Delsarte–Yudin bounds for 45 axes on ℝP⁵ with the double-Gaussian potential exp(−2.5r²) − 0.5 exp(−7.5r²)

N = 45 undirected axes in ℝ⁶ act as classical particles. Two at an angle θ have the distance r = sin θ. The energy E sums exp(−2.5r²) − 0.5 exp(−7.5r²) over all 990 pairs, and E₀ is its minimum. Particles may coincide.

Bounds are rounded outwards (lower ones down, upper ones up). Gaps and the slack on the trial come from the printed bounds, and shares of the slack are rounded so that they add up.

Write exp(−2.5r²) − 0.5 exp(−7.5r²) as f(t), with t = cos²θ. The zonal polynomials of ℝP⁵ are P₁ = (6t − 1)/5, P₂ = (80t² − 48t + 3)/35, P₃ = (112t³ − 120t² + 30t − 1)/21, P₄ = (2304t⁴ − 3584t³ + 1680t² − 240t + 5)/165, P₅ = (5632t⁵ − 11520t⁴ + 8064t³ − 2240t² + 210t − 3)/143, … By the addition theorem, each structure factor S_k = 1 + (2/45) Σ_pairs P_k(t) is a sum of squares. For h = Σ c_k P_k,
E = 1012.5 c₀ − 22.5 h(1) + Σ_pairs (f − h) + 22.5 Σ_(k≥1) c_k S_k,
so E₀ ≥ 1012.5 c₀ − 22.5 h(1) if h ≤ f and c₁, c₂, … ≥ 0. Numerically f = 0.138 + 0.356 P₁ + 0.183 P₂ − 0.0211 P₃ − 0.0722 P₄ − 0.0495 P₅ − 0.0226 P₆ + … The negative P₃ term rules out h = f.

Linear programs find h, and interval arithmetic proves h ≤ f. The dual optimum (uncertified) gives a particle w partners at each contact point t, and its first negative S_k shows the least degree worth trying next.
degree | t (w) with w ≥ 0.01 | f(t) | lower bound | next S_k ≤ −0.002 (k ≤ 14) | seconds
1 | 0.148 (44) | 0.118 | 116.73 | S₂ = −1.9 | 0.07
2 | 0.125 (42.9), 1 (1.1) | 0.111, 0.5 | 120.36 | – | 0.05

The best of 300 descents puts the particles on 31 sites, to within r = 0.02: 14 sites holding 2 and 17 sites holding 1. Between sites t runs from 1×10⁻⁶ to 0.489. Its S_k start 0.0018, 0.022, 2.7, 1.3, 1.5, 1.9. Its verified energy gives 120.36 ≤ E₀ ≤ 121.94. Random positions average 136.41, so the correlation energy (the amount that the upper bound saves) is 14.47. Relative to the correlation energy, the gap is 36% at degree 1 and 11% at 2.

A short certificate is exactly
h = 0.1299 + 0.286 P₁ + 0.084 P₂,
with h ≤ f proved on 9 subintervals. It has h(1) = 0.4999 against f(1) = 0.5, so E₀ ≥ 120.27. Its slack on the trial is 1.67. From unrounded values, the S_k supply 3.3% of that, including S₂ (2.6%). The table shares out the rest, assigning the trial's pairs to the nearest local minimum of f − h.
t | P₁, P₂ | f | h | pairs | share of slack
0.128 | −0.046, −0.052 | 0.1123 | 0.1122 | 976 | 96.6%
1 | 1, 1 | 0.5000 | 0.4999 | 14 | 0.1%

The same h gives E₀ ≥ 0.06495N² − 0.24995N for every N.
N | lower | trial's sites × occupancy | upper
43 | 109.34 | 10×2 + 23×1 | 111.16
44 | 114.74 | 7×2 + 30×1 | 117.10
45 | 120.27 | 14×2 + 17×1 | 121.94
46 | 125.93 | 7×2 + 32×1 | 128.71
47 | 131.72 | 9×2 + 29×1 | 134.48

Must particles come close? If all pairs have r ≥ r₀, h ≤ f is only needed there, and degree 14 gives E ≥ 120.48 for r₀ = 0.05, E ≥ 120.82 for r₀ = 0.1 and E ≥ 122.02 for r₀ = 0.2. The last exceeds the upper bound, so every ground state has a pair with r < 0.2.